An electron in a layer with an electric field, a magnetic field and a Neumann wall: local-energy bounds

In effective atomic units, H = −½ d²/dz² + 0.25z + 0.125(z − 0.75)² acts in the 1D continuum region 0 < z < 3, with ψ = 0 at z = 0 and ∂ψ/∂z = 0 at z = 3. The electric force is 0.25, towards the left wall. A magnetic field B = 0.5 lies in the plane of the walls, and the momentum along them centres its parabola at z = 0.75. Bound E, the lowest level, from both sides.

Bounds, including intermediate ones, are rounded outwards (lower ones down, upper ones up). Gaps and shortfalls come from the printed numbers.

Since 9/128 + 0.0625z + 0.125z² ≥ 9/128, and the lowest level without it is at least 0.137, E ≥ 0.2073.

Put z = 3x and write ψ = f(x). On 0 < x < 1,
  Hf = [−64f″ + (81 + 216x + 1296x²)f]/1152.
The boundary conditions are f(0) = 0 and f′(1) = 0. If f > 0 inside, E lies between the extremes of the local energy e = Hf/f (Barta). For e to stay finite, f needs f″(0) = 0.

For f = a₀ + a₁x + a₂x² + a₃x³ that means a₀ = 0, a₂ = 0 and a₁ + 2a₂ + 3a₃ = 0, so f = 3x − x³ = x(3 − x²). Then e = (209 + 216x + 1269x² − 72x³ − 432x⁴)/(1152 − 384x²), which is least at x = 0 and greatest at x = 1, so 209/1152 ≤ E ≤ 595/384.

Degree 4 allows:
  f = x(3 − 5x² + 3x³) = 3x − 5x³ + 3x⁴,
  f′ = 3 − 15x² + 12x³,
  f″ = −30x + 36x²,
  1152·Hf = 2163x − 1656x² + 3483x³ − 837x⁴ − 5832x⁵ + 3888x⁶,
  e = (721 − 552x + 1161x² − 279x³ − 1944x⁴ + 1296x⁵)/(1152 − 1920x² + 1152x³).
Expand both polynomials in x^j(1 − x)^(5 − j):
j | numerator | denominator | ratio
0 | 721 | 1152 | 0.626
1 | 3053 | 5760 | 0.530
2 | 6163 | 9600 | 0.642
3 | 7102 | 6912 | 1.027
4 | 2378 | 2304 | 1.032
5 | 403 | 384 | 1.049
The denominators are positive, so f has no other zero and e is a weighted mean of the ratios. Rows 1 and 5, rounded outwards, prove 0.530 ≤ E ≤ 1.050.

Degree 9 does better:
  f = x(24 − 55x² + 6x³ + 66x⁴ − 13x⁵ − 60x⁶ + 48x⁷ − 11x⁸) = 24x − 55x³ + 6x⁴ + 66x⁵ − 13x⁶ − 60x⁷ + 48x⁸ − 11x⁹,
  f′ = 24 − 165x² + 24x³ + 330x⁴ − 78x⁵ − 420x⁶ + 384x⁷ − 99x⁸,
  f″ = −330x + 72x² + 1320x³ − 390x⁴ − 2520x⁵ + 2688x⁶ − 792x⁷,
  1152·Hf = 23064x + 576x² − 57831x³ + 13566x⁴ + 96642x⁵ − 151053x⁶ + 128556x⁷ − 25920x⁸ − 68283x⁹ + 59832x¹⁰ − 14256x¹¹,
  e = (7688 + 192x − 19277x² + 4522x³ + 32214x⁴ − 50351x⁵ + 42852x⁶ − 8640x⁷ − 22761x⁸ + 19944x⁹ − 4752x¹⁰)/(9216 − 21120x² + 2304x³ + 25344x⁴ − 4992x⁵ − 23040x⁶ + 18432x⁷ − 4224x⁸).
Expand both polynomials in x^j(1 − x)^(10 − j):
j | numerator | denominator | ratio
0 | 7688 | 9216 | 0.8342
1 | 77072 | 92160 | 0.8363
2 | 328411 | 393600 | 0.8344
3 | 779778 | 939264 | 0.8302
4 | 1154720 | 1385472 | 0.8334
5 | 1119951 | 1335168 | 0.8388
6 | 721859 | 869760 | 0.8300
7 | 320984 | 387072 | 0.8293
8 | 96209 | 114816 | 0.8379
9 | 17485 | 21120 | 0.8279
10 | 1631 | 1920 | 0.8495
Rows 9 and 10, rounded outwards, prove 0.8278 ≤ E ≤ 0.8495. Subdivision sharpens that to 0.8329 ≤ E ≤ 0.8495, with e least near x = 0.71.

The next level is Δ ≈ 1.03 higher. Polynomials fitted to flatten e about a numerical solution's energy, checked exactly, give:
degree | lower | upper | gap/Δ | seconds
5 | 0.76 | 0.92 | 0.16 | 0.008
7 | 0.8305 | 0.8379 | 0.0072 | 0.01
9 | 0.83395 | 0.83455 | 5.8e-4 | 0.01
11 | 0.834239 | 0.834260 | 2.0e-5 | 0.02
14 | 0.834249750 | 0.834249850 | 9.7e-8 | 0.02

At E ≈ 0.8342 the eigenfunction's series begins x − 2.29x³ + 0.281x⁴ + 2.59x⁵, and f/24 begins x − 2.29x³ + 0.25x⁴ + 2.75x⁵. The printed f of degree 9 has ⟨z⟩ ≈ 1.689, against 1.687 for the eigenfunction (both uncertified). Its bounds are 0.016 Δ apart, while its mean energy is only 2.1e-6 Δ above E (from unrounded values). The comparison bound falls short of the best upper bound by 0.61 Δ (potential's minimum).

The lowest level of H + gz is concave in g, with slope ⟨z⟩. Local-energy bounds put it above 0.851080 at g = 0.01, above 0.817334 at g = −0.01 and below 0.834250 at g = 0. The two chords give 1.6830 ≤ ⟨z⟩ ≤ 1.6916.